Stability against breakup of charges (+2, −2, +3, −1, −2) of masses (5, 5, 3, 3, 1) in a plane

Five point charges move in a continuous plane, with H = Σ pᵢ²/2mᵢ + Σᵢ<ⱼ qᵢqⱼ/rᵢⱼ and ħ = 1. Particles 1 to 5 have charges +2, −2, +3, −1, −2 and masses 5, 5, 3, 3, 1. E is the bottom of the spectrum, at zero total momentum. Labels such as 12 name groups of particles. Is there a bound state, and by how much?

All bounds are rounded outwards (lower ones down, upper ones up), with T rounded up. Percentages come from the printed numbers and, except the first trial function's, are rounded down.

By the HVZ theorem the continuum starts at the lowest breakup into two fragments. A trial energy proves binding only against lower bounds on those. A fragment with no attraction counts as 0, and a pair with attraction −g/r and ν = 1/mᵢ + 1/mⱼ has −2g²/ν. Triples are bounded below by a verified local energy (Barta) or by their pairs, and quadruples by a splitting into triples. Upper bounds come from Gaussians or from their own breakups. Rounded outwards:
12: g = 4, ν = 0.4, energy −80
14: g = 2, ν = 8/15, energy −15
15: g = 4, ν = 1.2, energy [−26.667, −26.666]
23: g = 6, ν = 8/15, energy −135
34: g = 3, ν = 2/3, energy −27
35: g = 6, ν = 4/3, energy −54
123: [−135.215, −135.000], not shown to be below its pair 23
124: [−80.201, −80.000], not shown to be below its pair 12
125: [−80.120, −80.000], not shown to be below its pair 12
134: [−27.062, −27.000], not shown to be below its pair 34
135: [−54.092, −54.000], not shown to be below its pair 35
145: [−28.196, −28.056], at least 5.2% below its pair 15
234: [−140.976, −140.312], at least 3.9% below its pair 23
235: [−144.962, −144.254], at least 6.8% below its pair 23
345: [−62.951, −62.673], at least 16% below its pair 35
1234: [−158.683, −150.000]
1235: [−187.416, −165.795]
1245: [−80.207, −80.000]
1345: [−76.467, −69.000]
2345: [−146.439, −144.254]

The breakups are:
fragments | their charges | energy
234 + 15 | 0, 0 | [−167.643, −166.978]
1235 + 4 | +1, −1 | [−187.416, −165.795]
145 + 23 | −1, +1 | [−163.196, −163.056]
235 + 14 | −1, +1 | [−159.962, −159.254]
1234 + 5 | +2, −2 | [−158.683, −150.000]
2345 + 1 | −2, +2 | [−146.439, −144.254]
345 + 12 | 0, 0 | [−142.951, −142.673]
123 + 45 | +3, −3 | [−135.215, −135.000]
124 + 35 | −1, +1 | [−134.201, −134.000]
125 + 34 | −2, +2 | [−107.120, −107.000]
1245 + 3 | −3, +3 | [−80.207, −80.000]
1345 + 2 | +2, −2 | [−76.467, −69.000]
135 + 24 | +3, −3 | [−54.092, −54.000]
134 + 25 | +4, −4 | [−27.062, −27.000]
245 + 13 | −5, +5 | 0
The threshold is in [−187.416, −166.978]. If the lowest breakup has oppositely charged fragments, their 1/r tail binds them. So it's enough to get below the breakups whose fragments aren't oppositely charged, which lie at or above −167.643 (234 + 15).

A first trial function is exp(−Σ aᵢⱼrᵢⱼ²), with a₁₂ = 1.1, a₁₄ = 0.48, a₁₅ = 17, a₂₃ = 200, a₃₄ = 3.7, a₃₅ = 0.21 and the rest zero. Its kinetic energy is Σaν ≈ (1.1 × 0.4 + 0.48 × 8/15 + 17 × 1.2 + 200 × 8/15 + 3.7 × 2/3 + 0.21 × 4/3) ≈ 130.5. Each ⟨1/r⟩ is √(2π/Ω), where Ω is the pair's resistance in a network of conductances aᵢⱼ: Ω₁₂ = 0.5779, Ω₁₃ = 0.5793, Ω₁₄ = 0.6931, Ω₁₅ = 0.05819, Ω₂₃ = 0.004990, Ω₂₄ = 0.2511, Ω₂₅ = 0.6221, Ω₃₄ = 0.2469, Ω₃₅ = 0.6233, Ω₄₅ = 0.7388. The potential energy is −4 × 3.297 + 6 × 3.293 − 2 × 3.011 − 4 × 10.39 − 6 × 35.48 + 2 × 5.002 + 4 × 3.178 − 3 × 5.045 − 6 × 3.175 + 2 × 2.916 ≈ −259.5. The total, about −129.0, is 31% short of −187.416.

Sums of such Gaussians, with every aᵢⱼ locally optimized as a random search adds terms, under a growing cap on their widths, give in ball arithmetic the upper bounds U. Margins are relative, and rounded down.
Gaussians | U | margin below −187.416 | below −166.978 (no proof) | seconds
1 | −130.2 | −30.6% | −22.1% | 0.1
4 | −161.2 | −14.0% | −3.47% | 0.4
12 | −165.6 | −11.7% | −0.826% | 1.3
35 | −173.198 | −7.59% | 3.72% | 2.9
100 | −175.026 | −6.62% | 4.81% | 6.8
300 | −175.449 | −6.39% | 5.07% | 28

U first passes −167.643 with 35 Gaussians, so the system is bound. But U doesn't get below −187.416, so no least binding energy is proved. A separate splitting of H into triples gives E ≥ −215.28, so the binding energy is at most 48.4.

In the last trial state (⟨1/r⟩ is rounded so as to raise the energy, and ⟨r⟩ is uncertified):
pairs | qᵢqⱼ | ⟨1/r⟩ | ⟨r⟩ | ⟨r⟩ of the pair alone
12 | −4 | 16.874 | 0.134 | 0.0500
13 | +6 | 10.410 | 0.148 | –
14 | −2 | 12.510 | 0.157 | 0.133
15 | −4 | 12.586 | 0.153 | 0.150
23 | −6 | 39.912 | 0.0538 | 0.0444
24 | +2 | 10.418 | 0.165 | –
25 | +4 | 9.9489 | 0.172 | –
34 | −3 | 11.806 | 0.164 | 0.111
35 | −6 | 11.875 | 0.167 | 0.111
45 | +2 | 7.5143 | 0.215 | –
Its potential energy is thus V ≤ −350.87, and its kinetic energy is found to be T ≤ 69.940/m₁ + 244.93/m₂ + 225.78/m₃ + 27.679/m₄ + 27.994/m₅. For other masses the same state, best dilated, gives E ≤ −V²/(4T). That proves binding if it's below each breakup whose fragments don't have opposite charges, since a 1/r tail binds any that do. For a fragment of three or more, lighter particles keep the lower bound, and ones f times as heavy at worst multiply it by f. For example:
change | T | E ≤ | those breakups ≥ | verdict
m₁ × 0.8 | 178.96 | −171.97 | −166.58 (15 + 234) | bound
m₁ × 1.25 | 172.66 | −178.25 | −168.57 (15 + 234) | bound
m₂ × 0.8 | 187.71 | −163.96 | −167.65 (15 + 234) | undecided
m₂ × 1.25 | 165.66 | −185.78 | −202.89 (15 + 234) | undecided
m₃ × 0.8 | 194.27 | −158.42 | −167.65 (15 + 234) | undecided
m₃ × 1.25 | 160.41 | −191.86 | −202.89 (15 + 234) | undecided
m₄ × 0.8 | 177.77 | −173.13 | −167.65 (15 + 234) | bound
m₄ × 1.25 | 173.61 | −177.27 | −202.89 (15 + 234) | undecided
m₅ × 0.8 | 182.46 | −168.68 | −163.05 (15 + 234) | bound
m₅ × 1.25 | 169.86 | −181.19 | −172.98 (15 + 234) | bound